Weighted cluster bounds for the site-dependent Hubbard model on a chain with triangles and three sites per cell at n = 8/9

Spin-½ electrons move on an infinite one-dimensional lattice with sites A, B and C in each cell. Each cell's bonds, with the far end's cell offset in brackets, are of three types:
  α: A–B, B–A(1)
  β: A–C
  γ: B–B(1)
Coordination numbers are 3 for A, 4 for B, and 1 for C.

  H = −Σ_bonds t T_ij + Σ_sites U d_i,

with T_ij = Σ_σ (c†_iσ c_jσ + h.c.), n_i = n_i↑ + n_i↓ and d_i = n_i↑ n_i↓. Here t = 1; U = 0 on A; U = 6 on B and C. There are n = 8/9 electrons per site, or 8/3 per cell, and e is the ground-state energy per site. How well do clusters of 2 to 8 sites, and stars, bound e from below?

Bounds are rounded outwards (lower ones down, upper ones up), and levels are rounded down unless marked “about”. Unless stated otherwise, gaps and percentages come from the printed numbers.

Single bonds. Sharing each site's terms equally among its bonds writes H − μ Σ n_i, with μ = −1, as a sum of two-site operators h.
  α, 2 per cell (1 = A, 2 = B): h = −T_12 + 1.5 d_2 + (1/3) n_1 + 0.25 n_2. With N = 0 to 4 electrons the lowest levels are 0, 7/24 − (1/24)√577 ≥ −0.7093, −1.1514, 1.625 − (1/24)√865 ≥ 0.3995 and 8/3.
  β, 1 per cell (1 = A, 2 = C): h = −T_12 + 6 d_2 + (1/3) n_1 + n_2. The levels are 0, 2/3 − (1/3)√10 ≥ −0.3875, −0.5477, 5 − (1/3)√109 ≥ 1.5198 and 26/3.
  γ, 1 per cell (1 = B, 2 = B): h = −T_12 + 1.5(d_1 + d_2) + 0.25(n_1 + n_2). The levels are 0, −0.75, 1.25 − 0.25√73 ≥ −0.8861, 1.25 and 4.
A cell has ⟨Σ n_i⟩ = 8/3, so e ≥ [2 × (−1.1514) − 0.5477 − 0.8861 − 1 × 8/3]/3 ≥ −2.1345.

Stars. Give each site its own terms, with μ = 0.5, and half of each of its bonds. Its neighbours then enter through a single orbital 2, with hopping ½√(Σt²).
  A: Σt² = 3 × 1², so h = −√0.75 T_12 − 0.5 n_1, with lowest levels 0, −0.25 − 0.25√13 ≥ −1.1514, −0.5 − 0.5√13 ≥ −2.3028, −0.75 − 0.25√13 ≥ −1.6514 and −1 for N = 0 to 4.
  B: Σt² = 4 × 1², so h = −T_12 + 6 d_1 − 0.5 n_1, with lowest levels 0, −0.25 − 0.25√17 ≥ −1.2808, 1.75 − 0.25√209 ≥ −1.8643, 2.25 − 0.25√137 ≥ −0.6762 and 5 for N = 0 to 4.
  C: Σt² = 1², so h = −0.5 T_12 + 6 d_1 − 0.5 n_1, with lowest levels 0, −0.25 − 0.25√5 ≥ −0.8091, −1.0561, 2.25 − 1.25√5 ≥ −0.5451 and 5 for N = 0 to 4.
So e ≥ [−2.3028 − 1.8643 − 1.0561 + 0.5 × 8/3]/3 ≥ −1.2967.

Upper bounds come from trial states. Uncorrelated sites, filled at random so as to minimize just the on-site terms, have energy 0. A Hartree–Fock state (local spins up to 0.35, a net spin of 0.11 per site) gives e ≤ −0.9836. Matrix-product states of bond dimension 16, 40 and 100 give e ≤ −1.0581, −1.0667 and −1.0686. A gap is the distance from a lower bound to −1.0686, relative to the energy 1.0686 gained over the uncorrelated sites.

Anderson's clusters. Averaging a ground state over the lattice's symmetries keeps its energy and gives equivalent terms equal means. So if a cluster operator h has the same total coefficient, for each type of term, as one cell of H − μ Σ n_i, then 3e − (8/3)μ = ⟨h⟩, which is at least the lowest level λ of h over all sectors of particle number and Sᶻ. Each bound has its own best μ, and a cluster's means refer to a mixture of the lowest states of h with the right density. Several clusters (I, II, …) may share h, and then their λ add. In equal sharing, each of them counts once for every symmetric copy that it has per cell. The table gives the lower bound on e when each total is shared equally, and when the shares are optimized. Sites are named by position, so B1 is site B of cell 1.
row | sites | shape | bonds | largest sector | equal weights | optimized | gap | seconds
(a) | B0 A1 B1; A0 B0 C0 | triangle; path | 2α 1γ; 1α 1β | 9 | −1.5072 | −1.3845 | 30% | 0.2
(b) | B0 A1 B1 C1 | triangle, one dangling site | 2α 1β 1γ | 36 | −1.2547 | −1.2547 | 17% | <0.1
(c) | A0 B0 A1 B1 C1 | triangle, two dangling sites | 3α 1β 1γ | 100 | −1.2812 | −1.2256 | 15% | 0.2
(d) | B0 A1 B1 C1 A2 B2 | two triangles, one dangling site | 4α 1β 2γ | 400 | −1.2277 | −1.1502 | 7.6% | 0.7
(e) | B0 A1 B1 C1 A2 B2 C2 | two triangles, two dangling sites | 4α 2β 2γ | 1225 | −1.1763 | −1.1416 | 6.8% | 1
(f) | B0 A1 B1 A2 B2 C2 A3 B3 | three triangles, one dangling site | 6α 1β 3γ | 4900 | −1.2300 | −1.1243 | 5.2% | 12
With equal weights (c) and (f) each lose to some smaller cluster. Optimized, (d) with 6 sites beats every equal-weight row.

Number the sites as listed, from 1. Row (a) has bonds α 12 23, γ 13 in I and α 12, β 13 in II. Its optimized weights, at μ = 1.42, round to
  h on I = −1.56(T_12 + T_23)/2 − T_13 + 5.87(d_1 + d_3)/2 − 0.99 n_2 − 1.48(n_1 + n_3)/2.
  h on II = −0.44 T_12 − T_13 + 0.13 d_2 + 6 d_3 − 0.43 n_1 + 0.06 n_2 − 1.42 n_3.
With 0, 1, 2, … electrons the lowest levels are about 0.00, −2.53, −4.674, −4.673, −4.53, −2.27, 0.93 on I; 0.00, −2.07, −3.265, −3.268, −3.06, −2.22, 2.55 on II. The proved minima give e ≥ [−4.6741 − 3.2677 + 1.42 × 8/3]/3 ≥ −1.3851. A separate certificate, not shown, has less rounded coefficients, and its own minima over all particle numbers give −1.3845.

Row (c) has bonds α 12 23 34, β 35, γ 24. Its optimized weights, at μ = 0.87, round to
  h = −0.33 T_12 − 0.94 T_23 − 0.73 T_34 − T_35 − T_24 + 3.63 d_2 + 2.37 d_4 + 6 d_5 − 0.03 n_1 − 0.84 n_3 − 0.47 n_2 − 0.4 n_4 − 0.87 n_5.
The levels are about 0.00, −2.62, −5.02, −5.79, −5.997, −5.997, −5.84, −4.77, −2.33, 1.47, 6.78. The proved minimum gives e ≥ [−5.9967 + 0.87 × 8/3]/3 ≥ −1.2256.

Row (d) has bonds α 12 23 35 56, β 24, γ 13 36. Its optimized weights, at μ = 0.72, round to
  h = −0.58 T_12 − 0.98 T_23 − 0.43 T_35 − 0.01 T_56 − T_24 − 0.58 T_13 − 0.42 T_36 + 1.17 d_1 + 4.46 d_3 + 0.37 d_6 + 6 d_4 − 0.71 n_2 − 0.01 n_5 − 0.16 n_1 − 0.51 n_3 − 0.05 n_6 − 0.72 n_4.
The levels are about 0.00, −2.33, −4.46, −5.06, −5.362, −5.370, −5.373, −5.18, −4.77, −3.56, −2.09, 2.22, 7.68. The proved minimum gives e ≥ [−5.3727 + 0.72 × 8/3]/3 = −1.1509. A separate certificate with less rounded coefficients gives −1.1502.

Row (e) has bonds α 12 23 35 56, β 24 57, γ 13 36. In its certificate, at μ = 0.49, h is the sum over rows of the coefficient times the average of the operators.
operators | equal share | mean at equal shares (uncertified) | optimized coefficient, rounded
T_ij on α bonds, total −2:
  T_12, T_56 | 1/2 | 1.17 | −0.59
  T_23, T_35 | 1/2 | 0.82 | −1.41
d_i on B, total 6:
  d_1, d_6 | 2/3 | 0.04 | 1.57
  d_3 | 1/3 | 0.06 | 4.43
n_i on B, total −0.49:
  n_1, n_6 | 2/3 | 0.64 | −0.03
  n_3 | 1/3 | 0.65 | −0.46
The terms that leave no choice add −(T_24 + T_57)/2 − (T_13 + T_36)/2 + 6(d_4 + d_7)/2 − 0.49(n_2 + n_5)/2 − 0.49(n_4 + n_7)/2.
The levels are about 0.00, −1.73, −3.09, −3.87, −4.57, −4.732, −4.731, −4.47, −4.07, −3.26, −2.41, −0.94, 1.88, 4.75, 9.06. The proved minimum gives e ≥ [−4.7323 + 0.49 × 8/3]/3 ≥ −1.1419. A separate certificate with less rounded coefficients gives −1.1416. Equal weights let ⟨T_12⟩ exceed ⟨T_23⟩ by 0.35, and the optimum brings both to about 0.88.

Reweighting (e) gains 0.0347, or 32% of its gap at equal weights. By the unrounded bounds of separate runs, reweighting only T_ij gives 49% of that gain, only d_i gives 7% and only n_i gives under 1%. Reweighting all but T_ij gives 10%, all but d_i gives 49% and all but n_i gives 84%.

The gap 0.0730 of (e) splits among the terms of H by the difference of their uncertified means:
term | coefficient per site | mean in the bound | in the best trial state | part of the gap
T_ij on α bonds | −2/3 | 0.87863 | 0.86323 | 0.010
T_ij on β bonds | −1/3 | 1.17407 | 1.12885 | 0.015
T_ij on γ bonds | −1/3 | 0.84353 | 0.68973 | 0.051
d_i on B | 2 | 0.04185 | 0.04014 | −0.003
d_i on C | 2 | 0.01650 | 0.01638 | −0.0002

Result: −1.1243 ≤ e ≤ −1.0686, a gap of 5.2%. The lower bound comes from row (f), by a separate certificate that is not shown. The best mean-field energy found, −0.9836, is too high by 0.0850 to 0.1407.